Sturmian bounds for He₃H₆¹¹⁺ as a piece of the square lattice

Nuclei 1–9, of charges 1, 2, 1, 1, 2, 1, 1, 2, 1, are fixed in the xy plane at (0,0), (0,1), (1,1), (1,2), (2,2), (3,2), (3,3), (4,3) and (4,4), in units of 0.6. An electron in ℝ³, at distances r₁, …, r₉ from them, has H = −½Δ − 1/r₁ − 2/r₂ − 1/r₃ − 1/r₄ − 2/r₅ − 1/r₆ − 1/r₇ − 2/r₈ − 1/r₉ in atomic units. We enclose its ground energy E.

Bounds are rounded outwards (lower ones down, upper ones up), and the ratios Mv/v up for E's lower bound and down for its upper one. Gaps and percentages of −E come from the printed bounds.

The point group C₂h makes the sites within {1,9}, {2,8}, {3,7} and {4,6} equivalent. The table gives the distances Rᵢⱼ, the potential of the other charges Zⱼ, and ⟨H⟩ (rounded up) in each nucleus's own 1s orbital. Distances, overlaps and matrices are shown rounded, but used unrounded.
site | to 1,9 | to 2,8 | to 3,7 | to 4,6 | to 5 | Σ Zⱼ/Rᵢⱼ | 1s energy
1 | 3.39 | 0.6, 3 | 0.849, 2.55 | 1.34, 2.16 | 1.70 | 8.25 | −6.48
2 | 0.6, 3 | 2.68 | 0.6, 2.16 | 0.849, 1.90 | 1.34 | 8.07 | −9.27
3 | 0.849, 2.55 | 0.6, 2.16 | 1.70 | 0.6, 1.34 | 0.849 | 11.2 | −7.86
4 | 1.34, 2.16 | 0.849, 1.90 | 0.6, 1.34 | 1.2 | 0.6 | 11.2 | −7.99
5 | 1.70 (×2) | 1.34 (×2) | 0.849 (×2) | 0.6 (×2) | – | 9.85 | −10.9
Site 5 gives E ≤ −10.9, and merging all 12 units of charge gives E ≥ −72.

In the inner product of −½Δ + k²/2, k/rᵢ = Σₙ Pᵢₙ/n, where Pᵢₙ projects on the n² Sturmians of shell n about site i (hydrogen orbitals, all with exponent k). So H ≥ −k²/2 exactly when K = Σ ZᵢPᵢₙ/n is at most k (Birman–Schwinger). Past shell N, replacing 1/n by 1/(N+1) raises K and gives a lower bound on E, while replacing it by 0 gives an upper bound. As Σₙ Pᵢₙ = 1, either leaves a finite matrix.

For N = 1, K ≤ 6 + ½Σ ZᵢPᵢ₁, and that sum's nonzero eigenvalues are those of Mᵢⱼ = S(Rᵢⱼ)Zⱼ, with the overlap S(R) = (1+kR)e^(−kR). For a positive v, the top one lies between the least and greatest (Mv)ᵢ/vᵢ (Collatz–Wielandt). At k = 7.1, S(0.6) = 0.074, S(0.849) = 0.017, S(1.2) = 0.0019, S(1.34) = 0.00077 and the rest are under 0.0005. Here are M, with its columns summed over equivalent sites, and a v:
M | 1,9 | 2,8 | 3,7 | 4,6 | 5 | v | Mv/v
1 | 1.000 | 0.149 | 0.017 | 0.001 | <0.001 | 1 | 1.167
2 | 0.074 | 2.000 | 0.074 | 0.017 | 0.002 | 1 | 2.168
3 | 0.017 | 0.149 | 1.000 | 0.075 | 0.034 | 1 | 1.275
4 | 0.001 | 0.034 | 0.075 | 1.002 | 0.149 | 1 | 1.261
5 | <0.001 | 0.003 | 0.034 | 0.149 | 2 | 1 | 2.186
So K ≤ 6 + 2.186/2 ≤ 7.1, and E ≥ −25.205.
For the upper bound, K ≥ Σ ZᵢPᵢ₁. At k = 3.15, S(0.6) = 0.437, S(0.849) = 0.254, S(1.2) = 0.109, S(1.34) = 0.076, S(1.70) = 0.030, S(1.90) = 0.018, S(2.16) = 0.0086, S(2.55) = 0.0030, S(2.68) = 0.0020, S(3) = 0.00082 and the rest are under 0.0005. Here are M, with its columns summed over equivalent sites, and a v:
M | 1,9 | 2,8 | 3,7 | 4,6 | 5 | v | Mv/v
1 | 1.000 | 0.875 | 0.257 | 0.085 | 0.061 | 3 | 3.168
2 | 0.437 | 2.004 | 0.445 | 0.271 | 0.153 | 5 | 3.196
3 | 0.257 | 0.890 | 1.030 | 0.513 | 0.507 | 5 | 3.297
4 | 0.085 | 0.543 | 0.513 | 1.109 | 0.873 | 5 | 3.438
5 | 0.061 | 0.305 | 0.507 | 0.873 | 2 | 7 | 3.230
So K reaches 3.168 ≥ 3.15, and E ≤ −4.96125.

More shells, with k tuned, give these bounds in interval arithmetic. Only functions invariant under C₂h are needed, as the ground state is positive.
N | functions | tail 12/(N+1) | lower | upper | gap/(−E) | time
1 | 5 | 6 | −24.7 | −5.1 | 168% | 50 ms
2 | 18 | 4 | −15.5 | −7.3 | 70% | 40 ms
3 | 46 | 3 | −13.0 | −9.0 | 34% | 30 ms
4 | 90 | 12/5 | −12.2 | −10.1 | 18% | 50 ms
6 | 252 | 12/7 | −11.78 | −11.33 | 3.9% | 0.1 s
8 | 540 | 4/3 | −11.72 | −11.58 | 1.2% | 0.3 s
12 | 1638 | 12/13 | −11.689 | −11.661 | 0.24% | 3.8 s
From N = 8 to 12 the gap falls like N^−4.0. The upper bound passes site 5's −10.9 by N = 6. An uncertified Ritz calculation in 414 Gaussians gives −11.679.

A cut only misprices the weight beyond it. Here, uncertified, are the N = 12 trial state's weights ⟨Pᵢₙ⟩ in percent, the Gaussians' ⟨1/rᵢ⟩ = −∂E/∂Zᵢ, and the same derivative of the N = 2 lower bound.
site | n=1 | 2 | 3 | 4 | 5 | 6 | 7 | n>7 | ⟨1/rᵢ⟩ | at N=2
1 | 0.7 | 3.8 | 10.0 | 17.1 | 22.2 | 20.4 | 12.1 | 13.7 | 0.644 | 1.67
2 | 4.5 | 9.6 | 17.6 | 23.3 | 20.6 | 12.3 | 5.6 | 6.5 | 0.873 | 2.19
3 | 12.5 | 24.6 | 28.4 | 19.5 | 8.2 | 3.3 | 1.5 | 2.0 | 1.27 | 1.88
4 | 19.9 | 35.3 | 26.2 | 11.4 | 3.7 | 1.7 | 0.7 | 1.1 | 1.53 | 1.96
5 | 50.0 | 30.8 | 13.1 | 3.7 | 1.6 | 0.2 | 0.3 | 0.3 | 2.17 | 3.13
So ⟨−½Δ⟩ ≈ −11.68 + 2×0.644 + 4×0.873 + 2×1.27 + 2×1.53 + 2×2.17 ≈ 3.0. Cutting only some sites from 8 shells to 2 drops the lower bound from −11.72 to −13.08 for {2,8} (12% of −E), −12.60 for {1,9} (7.5%), −12.00 for {3,7} (2.4%), −11.88 for {4,6} (1.4%) and −11.79 for {5} (0.60%).

Changing the charge of {1,9}, at N = 8:
charge | E
0.25 | [−10.751, −10.672]
0.5 | [−11.069, −10.976]
0.75 | [−11.39, −11.28]
1 | [−11.72, −11.58]
1.25 | [−12.05, −11.89]
1.5 | [−12.38, −12.20]
E is concave in it, with slope −2⟨1/r₁⟩. So the chords from 1 to 0.25 and 1.5 prove 0.55 ≤ ⟨1/r₁⟩ ≤ 0.800.